Casimir bounds for spins 1/2 on a 12-site fragment of the square lattice

All 12 sites have spin s = 1/2. H = Σ J Sᵢ·Sⱼ over 16 bonds:
J = 1 on 1–2, 1–3, 2–4, 3–4, 3–7, 4–5, 4–8, 5–6, 5–9, 6–10, 7–8, 8–9, 9–10, 9–11, 10–12, 11–12
Bound E₀, the lowest of its 4096 energies, by splitting H into solvable pieces.

Bounds are rounded outwards (lower ones down, upper ones up). Gaps, the slack and its shares come from the printed numbers.

If H is a sum of pieces, E₀ is at least the sum of their lowest eigenvalues. S(A) sums the spins on the sites A, so S(A)² = Σ s(s+1) + 2Σ Sᵢ·Sⱼ. Two such spins of sizes a and b, coupled to c (written a ⊗ b → c), have S(A)·S(B) = [c(c+1) − a(a+1) − b(b+1)]/2. Images are under (1 12)(2 11)(3 10)(4 9)(5 8)(6 7).

Minimizing each bond, E₀ ≥ −16×(1/2)×(1/2 + 1) = −12. That would need S₄·S(2,3,5,8) = −4×0.75 = −3, below its minimum −1.5.

A star is a site with some of its neighbours. A linear program shares the couplings among stars:
  S₃·S(1,4,7) ≥ −(1/2)×(3/2 + 1) = −1.25; likewise S₁₀·S(6,9,12)
  S₅·S(4,6,9) ≥ −(1/2)×(3/2 + 1) = −1.25; likewise S₈·S(4,7,9)
  S₂·S(1,4) ≥ −(1/2)×(1 + 1) = −1; likewise S₁₁·S(9,12)
So E₀ ≥ −2×1.25 − 2×1.25 − 2×1 = −7. Bicliques such as S(1,4)·S(2,3) gain nothing.

Any state's mean energy bounds E₀ from above. A collinear state with 2, 3, 5, 8, 10, 11 down satisfies every bond and gives −16×0.25 = −4. In a coupled state Sᵢ acts as gᵢS(A) (projection theorem), with g = 1 at first. Joining A to B adds the energy K times the product S(A)·S(B), where K = Σ J gᵢgⱼ over the bonds between them:
  Align S(2,3) to 1: g = 1/2.
  Align S(4,7) to 1: g = 1/2.
  Align S(5,10) to 1: g = 1/2.
  Align S(9,12) to 1: g = 1/2.
  S(9,12) with S₁₁, 1 ⊗ 1/2 → 1/2: product (0.75 − 2 − 0.75)/2 = −1, K = 2×1×(1/2) = 1, energy −1; g scales by (2 − 1)/0.75 = 4/3 and −1/3.
  S(5,10) with S₆, 1 ⊗ 1/2 → 1/2: product (0.75 − 2 − 0.75)/2 = −1, K = 2×1×(1/2) = 1, energy −1; g scales by (2 − 1)/0.75 = 4/3 and −1/3.
  S₁ with S(2,3), 1/2 ⊗ 1 → 1/2: product (0.75 − 0.75 − 2)/2 = −1, K = 2×1×(1/2) = 1, energy −1; g scales by (0.75 − 1)/0.75 = −1/3 and 4/3.
  S(5,6,10) with S(9,11,12), 1/2 ⊗ 1/2 → 0: product (0 − 0.75 − 0.75)/2 = −0.75, K = 3×1×(2/3)×(2/3) = 4/3, energy −1.
  S(1,2,3) with S₈, 1/2 ⊗ 1/2 → 1: product (2 − 0.75 − 0.75)/2 = 0.25, K = 0, energy 0; g scales by 1/2 and 1/2.
  S(1,2,3,8) with S(4,7), 1 ⊗ 1 → 0: product (0 − 2 − 2)/2 = −2, K = 3×1×(1/3)×(1/2) + 2×1×(1/2)×(1/2) = 1, energy −2.
So E₀ ≤ −4×1 − 2 = −6, with S = 0.

method | certified E₀ | relative gap to −6.5029
16 bonds | ≥ −12.0000 | 85%
+ 44 stars | ≥ −7.0000 | 7.6%
+ 5 bicliques | ≥ −7.0000 | 7.6%
+ mixtures of S(A)², S(B)², S(A)·S(B) on pairs, ≤ 6 connected sites, stars or bicliques (0.2 s) | ≥ −7.0000 | 7.6%
SDP, ⟨O†O⟩ ≥ 0 for O linear in the spins (36 moments, <0.1 s) | ≥ −12.0001 | 85%
SDP, O quadratic (801 moments, 0.5 s) | ≥ −6.5220 | 0.29%
collinear | ≤ −4.0000 | 38%
coupled | ≤ −6.0000 | 7.7%
diagonalization (blocks ≤ 297, <0.1 s) | −6.5030 to −6.5029 | 0

Uncertified ⟨Sᵢ·Sⱼ⟩, averaged over images, in the ground state (coupled state in brackets): −0.570 (−0.500) on 1–2, −0.383 (−0.417) on 1–3, −0.363 (−0.417) on 2–4, −0.380 (−0.333) on 3–4, −0.427 (−0.417) on 3–7, −0.258 (0.000) on 4–5, −0.370 (−0.417) on 4–8, −0.500 (−0.500) on 5–6. The last split's slack, −6.5029 + 7 = 0.4971, divides among its pieces by how far their means in that state (from unrounded correlations) exceed their minima:
piece | mean | minimum | share with images
S₅·S(4,6,9) | −1.128 | −1.25 | 49%
S₂·S(1,4) | −0.933 | −1 | 27%
S₃·S(1,4,7) | −1.190 | −1.25 | 24%

Diagonalization finds S = 0 for the ground state. It puts other total spins, led by 1, above −5.8928, so at least 0.6101 higher.